Casimir inequalities for a spin-(1, ½, 1, 1) Heisenberg strip with four sites and two squares per cell

Each cell n ∈ ℤ has spins aₙ, bₙ, cₙ and dₙ of lengths 1, ½, 1 and 1 (ħ = 1), and

H = Σₙ [4 (aₙ·bₙ + bₙ·dₙ + aₙ·cₙ + cₙ·dₙ) + bₙ·bₙ₊₁ + dₙ·aₙ₊₁].

Bound the ground-state energy per cell, e, in exact rationals by adding angular momenta.

Bounds and percentage ranges are rounded outwards (lower ends down, upper ends up), but a fraction's decimal after ≈ is rounded to the nearest. The gap and percentages come from the printed bounds.

Averaged over n, let x = ⟨aₙ·bₙ + bₙ·dₙ⟩/2, y = ⟨aₙ·cₙ + cₙ·dₙ⟩/2, z = ⟨bₙ·bₙ₊₁⟩ and u = ⟨dₙ·aₙ₊₁⟩, so that e = 8x + 8y + z + u. A block here is two groups of spins, with one coupling inside each and one between them. The pairs in a group of total length A add up to [A(A + 1) − Σs(s + 1)]/2, and groups of lengths A ≥ B have a scalar product in [−B(A + 1), AB]. A block's lowest level, averaged over its images under the lattice's symmetries, is a linear inequality on the means, and a linear program combines these.

Single bonds give x ≥ −1, y ≥ −2, z ≥ −3/4 and u ≥ −2, so e ≥ −8 − 16 − 3/4 − 2 = −107/4 = −26.75.

Blocks of three spins:
- b₁·(a₁ + d₁) ≥ −½×(2 + 1), so x ≥ −3/4 (the last optimum had −1).
- b₁·(d₁ + b₂) ≥ −½×(3/2 + 1), so x + z ≥ −5/4 (was −7/4).
- c₁·(a₁ + d₁) ≥ −1×(2 + 1), so y ≥ −3/2 (was −2).
- d₁·(c₁ + a₂) ≥ −1×(2 + 1), so y + u ≥ −3 (was −4).
Then e = 7x + (x + z) + 7y + (y + u) ≥ −21/4 − 5/4 − 21/2 − 3 = −20. An optimal point is x = −3/4, y = −3/2, z = −1/2, u = −3/2.

Blocks of four spins:
- d₁·(b₁ + c₁ + a₂) ≥ −1×(5/2 + 1), so x + y + u ≥ −7/2 (was −15/4).
- b₁·(a₁ + d₁ + b₂) ≥ −½×(5/2 + 1), so 2x + z ≥ −7/4 (was −2).
Then e = 5x + (x + y + u) + (2x + z) + 7y ≥ −15/4 − 7/2 − 7/4 − 21/2 = −39/2 = −19.5. An optimal point is x = −3/4, y = −3/2, z = −1/4, u = −5/4. Such blocks of five or six gain nothing in x, y, z and u alone.

All two-group blocks of up to six among nine consecutive spins (ordered a₁, b₁, c₁, d₁, a₂, …), with 21 unknowns, stay at −39/2.

From above, take products of blocks in which two groups at full length are coupled to their least total spin. The projection theorem gives the moments, and a bond between blocks has their product. Periods of 1 and 2 cells were searched.
- Single spins, repeated every two cells: point a₁, d₁, b₂, c₂ up and b₁, c₁, a₂, d₂ down. Then x = −1/2, y = −1, z = −1/4 and u = −1, so e ≤ −53/4 = −13.25.
- Pairs: nothing lower was found.
- Up to five spins, repeated every two cells: couple a₁ + d₁ (spin 2) with b₁ + c₁ (spin 3/2) to total spin ½, pointing up, so that, for example, ⟨a₁·b₁⟩ = −3/4, ⟨a₁·c₁⟩ = −3/2, ⟨aᶻ₁⟩ = 1/2, ⟨bᶻ₁⟩ = −1/6 and ⟨cᶻ₁⟩ = −1/3; likewise a₂ + d₂ with b₂ + c₂, pointing down. Then x = −3/4, y = −3/2, z = −1/36 and u = −1/4, so e ≤ −329/18 ≈ −18.2778.

Numerically, weighted clusters of 9 spins certify e ≥ −18.825 (0.3 s for the best cluster tried), and a matrix-product state of bond dimension 32 certifies e ≤ −18.665 (2 s). The gap between the rational bounds −39/2 and −329/18 is 1.22, about 6.5% of |e| ≈ 18.665. By the numerical bounds, the rational lower bound's own error is 55 to 69% of that gap.

The matrix-product state has x = −0.740, y = −1.489, z = −0.114 and u = −0.718 (uncertified). Its excess over −39/2 is the sum of each inequality's slack times its multiplier:

inequality | slack | multiplier | product
x ≥ −3/4 | 0.010 | 5 | 0.050
x + y + u ≥ −7/2 | 0.553 | 1 | 0.553
2x + z ≥ −7/4 | 0.156 | 1 | 0.156
y ≥ −3/2 | 0.011 | 7 | 0.077

These products, from the rounded means, add up to 0.836.

With coupling J on the z and u bonds, e = 8x + 8y + Jz + Ju. Other blocks then matter too:
- b₂·(b₁ + a₂ + d₂ + b₃) ≥ −½×(3 + 1), so x + z ≥ −1.
- b₂·(b₁ + b₃) ≥ −½×(1 + 1), so z ≥ −1/2.

J | optimal x, y, z, u | e ≥
0 to 4 | −3/4, −3/2, −1/4, −5/4 | −18 − (3/2)J
4 to 8 | −1/2, −3/2, −1/2, −3/2 | −16 − 2J
8 to 16 | −1/2, −1, −1/2, −2 | −12 − (5/2)J